Uncertainty principles compared for a Coulomb-plus-quadratic potential in three dimensions

(a) A particle in three dimensions has H = −∇² + V with V = 4r² − 2/r (ħ²/2m = 1). E₀ is its lowest energy. Find which inequalities for the kinetic energy T bound E₀, and how well.
(b) As in (a), with V = 4r² − 4/r.
(c) As in (a), with V = 4r² − 10/r.

Bounds are rounded outwards (lower ones down, upper ones up). Gaps and percentages come from the rounded numbers as printed.

(a) The ground state has no node, so work among radial states. Here ∇²ψ = ψ″ + 2ψ′/r, with weight r².

The radial field r^q has divergence (q + 2)r^(q − 1), so Cauchy–Schwarz gives 4T⟨r^(2q)⟩ ≥ (q + 2)²⟨r^(q − 1)⟩². The power means ⟨r^k⟩^(1/k) grow with k.

Hardy, q = −1. T ≥ (1/4)⟨1/r²⟩, so H ≥ U = 4r² − 2/r + 1/(4r²), and
  r²(U + 113/30) = 4r⁴ + 113r²/30 − 2r + 1/4 = 4(r² − 1/20)² + (25/6)(r − 6/25)² ≥ 0
gives E₀ ≥ −113/30 > −3.77.

Coulomb, q = 0. With s = 1/⟨1/r⟩, T ≥ 1/s², while ⟨r²⟩ ≥ s² and ⟨1/r⟩ = 1/s. So ⟨H⟩ ≥ F = 4s² − 2/s + 1/s², and
  s²(F − 13/15) = 4s⁴ − 13s²/15 − 2s + 1 = 4(s² − 1/3)² + (9/5)(s − 5/9)² ≥ 0
gives E₀ ≥ 13/15 > 0.86.

Heisenberg, q = 1. With s = √⟨r²⟩, T ≥ 9/(4s²). But ⟨1/r⟩ ≥ 1/s points the wrong way for −2/r, so the minimum of 4s² − 2/s + 9/(4s²), about 3.568, is not shown to be a bound. Numerically it lies above E₀.

Sharing T. A share α holds off the attraction, as αT − 2⟨1/r⟩ ≥ −1/α by q = 0, and the rest uses q = 1, with s = √⟨r²⟩ and T ≥ 9/(4s²). The best share is near 0.49. For α = 1/2 the rest is at least F = 4s² + 9/(8s²), and
  s²(F − 106/25) = 4s⁴ − 106s²/25 + 9/8 = 4(s² − 53/100)² + 7/5000 ≥ 0
gives E₀ ≥ −2 + 106/25 = 56/25 = 2.24.

Upper bound. The mean energy of any trial state is at least E₀. The state ψ = e^(−a²r²/2) has ⟨rⁿ⁺²⟩/⟨rⁿ⟩ = (n + 3)/(2a²) and ⟨r⟩ = 2/(√π·a), and kinetic energy 3a²/2. So ⟨H⟩ = 3a²/2 + 6/a² − 4a/√π, which has a minimum near a = 1.65, and a = 5/3 gives E₀ ≤ 25/6 + 54/25 − 20/(3√π) < 2.57.

So 2.24 ≤ E₀ ≤ 2.57, a gap of 7.9% of the kinetic energy (4.20). Numerically (uncertified) E₀ ≈ 2.447. On the same scale the lower bounds −3.77, 0.86 and 2.24 miss it by 148%, 38% and 4.9%, and the upper by 2.9%.

(b) Hardy, q = −1. T ≥ (1/4)⟨1/r²⟩, so H ≥ U = 4r² − 4/r + 1/(4r²), and
  r²(U + 16) = 4r⁴ + 16r² − 4r + 1/4 = 16(r − 1/8)² + 4r⁴ ≥ 0
gives E₀ ≥ −16.

Coulomb, q = 0. With s = 1/⟨1/r⟩, T ≥ 1/s², while ⟨r²⟩ ≥ s² and ⟨1/r⟩ = 1/s. So ⟨H⟩ ≥ F = 4s² − 4/s + 1/s², and
  s²(F + 19/6) = 4s⁴ + 19s²/6 − 4s + 1 = 4(s² − 1/6)² + (9/2)(s − 4/9)² ≥ 0
gives E₀ ≥ −19/6 > −3.167.

Heisenberg, q = 1. With s = √⟨r²⟩, T ≥ 9/(4s²). But ⟨1/r⟩ ≥ 1/s points the wrong way for −4/r, so the minimum of 4s² − 4/s + 9/(4s²), about 0.8326, is not shown to be a bound. Numerically it lies above E₀.

Sharing T. A share α holds off the attraction, as αT − 4⟨1/r⟩ ≥ −4/α by q = 0, and the rest uses q = 1, with s = √⟨r²⟩ and T ≥ 9/(4s²). The best share is near 0.79. For α = 3/4 the rest is at least F = 4s² + 9/(16s²), and
  s²(F − 3) = 4s⁴ − 3s² + 9/16 = 4(s² − 3/8)² ≥ 0
gives E₀ ≥ −16/3 + 3 = −7/3 > −2.334.

Upper bound. The state ψ = e^(−ar) has ⟨rⁿ⁺¹⟩/⟨rⁿ⟩ = (n + 3)/(2a), and kinetic energy a². So ⟨H⟩ = a² + 12/a² − 4a, which has a minimum near a = 2.65, and a = 5/2 gives E₀ ≤ 25/4 + 48/25 − 10 = −183/100 = −1.83.

A more flexible state does better. Take ψ = (1 + 5r/2)φ with φ = e^(−15r/4), so that ψ′/φ = −75r/8 − 5/4. Averaging over the normalized φ², ⟨rⁿ⁺¹⟩/⟨rⁿ⟩ = 2(n + 3)/15, so ⟨1/r⟩ = 15/4, ⟨r⟩ = 2/5, ⟨r²⟩ = 16/75, ⟨r³⟩ = 32/225 and ⟨r⁴⟩ = 128/1125. Then
  norm = ⟨25r²/4 + 5r + 1⟩ = 4/3 + 2 + 1 = 13/3
  kinetic = ⟨5625r²/64 + 375r/16 + 25/16⟩ = 75/4 + 75/8 + 25/16 = 475/16
  potential = ⟨25r⁴ + 20r³ + 4r² − 25r − 20 − 4/r⟩ = 128/45 + 128/45 + 64/75 − 10 − 20 − 15 = −8653/225
and E₀ ≤ (475/16 − 8653/225)/(13/3) < −2.023.

So −2.334 ≤ E₀ ≤ −2.023, a gap of 4.7% of the kinetic energy (6.62). Numerically (uncertified) E₀ ≈ −2.0544. On the same scale the lower bounds −16.000, −3.167 and −2.334 miss it by 211%, 17% and 4.2%, and the upper bounds −1.830 and −2.023 by 3.4% and 0.47%.

(c) Hardy, q = −1. T ≥ (1/4)⟨1/r²⟩, so H ≥ U = 4r² − 10/r + 1/(4r²), and
  r²(U + 100) = 4r⁴ + 100r² − 10r + 1/4 = 100(r − 1/20)² + 4r⁴ ≥ 0
gives E₀ ≥ −100.

Coulomb, q = 0. With s = 1/⟨1/r⟩, T ≥ 1/s², while ⟨r²⟩ ≥ s² and ⟨1/r⟩ = 1/s. So ⟨H⟩ ≥ F = 4s² − 10/s + 1/s², and
  s²(F + 25) = 4s⁴ + 25s² − 10s + 1 = 25(s − 1/5)² + 4s⁴ ≥ 0
gives E₀ ≥ −25.

Heisenberg, q = 1. With s = √⟨r²⟩, T ≥ 9/(4s²). But ⟨1/r⟩ ≥ 1/s points the wrong way for −10/r, so the minimum of 4s² − 10/s + 9/(4s²), about −10.35, is not shown to be a bound. Numerically it lies above E₀.

Sharing T. A share α holds off the attraction, as αT − 10⟨1/r⟩ ≥ −25/α by q = 0, and the rest uses q = 1, with s = √⟨r²⟩ and T ≥ 9/(4s²). The best share is near 0.99. For α = 99/100 the rest is at least F = 4s² + 9/(400s²), and
  s²(F − 3/5) = 4s⁴ − 3s²/5 + 9/400 = 4(s² − 3/40)² ≥ 0
gives E₀ ≥ −2500/99 + 3/5 = −12203/495 > −24.6526.

Upper bound. The state ψ = e^(−ar) has ⟨rⁿ⁺¹⟩/⟨rⁿ⟩ = (n + 3)/(2a), and kinetic energy a². So ⟨H⟩ = a² + 12/a² − 10a, which has a minimum near a = 5.09, and a = 41/8 gives E₀ ≤ 1681/64 + 768/1681 − 205/4 < −24.5275.

A more flexible state does better. Take ψ = (1 − r/2)φ with φ = e^(−9r/2), so that ψ′/φ = 9r/4 − 5. Averaging over the normalized φ², ⟨rⁿ⁺¹⟩/⟨rⁿ⟩ = (n + 3)/9, so ⟨1/r⟩ = 9/2, ⟨r⟩ = 1/3, ⟨r²⟩ = 4/27, ⟨r³⟩ = 20/243 and ⟨r⁴⟩ = 40/729. Then
  norm = ⟨r²/4 − r + 1⟩ = 1/27 − 1/3 + 1 = 19/27
  kinetic = ⟨81r²/16 − 45r/2 + 25⟩ = 3/4 − 15/2 + 25 = 73/4
  potential = ⟨r⁴ − 4r³ + 4r² − 5r/2 + 10 − 10/r⟩ = 40/729 − 80/243 + 16/27 − 5/6 + 10 − 45 = −51781/1458
and E₀ ≤ (73/4 − 51781/1458)/(19/27) = −50345/2052 < −24.5346.

So −24.6526 ≤ E₀ ≤ −24.5346, a gap of 0.46% of the kinetic energy (25.9). Numerically (uncertified) E₀ ≈ −24.53469. On the same scale the lower bounds −100.0000, −25.0000 and −24.6526 miss it by 291%, 1.8% and 0.46%, and the upper bounds −24.5275 and −24.5346 by 0.028% and 0.00035%.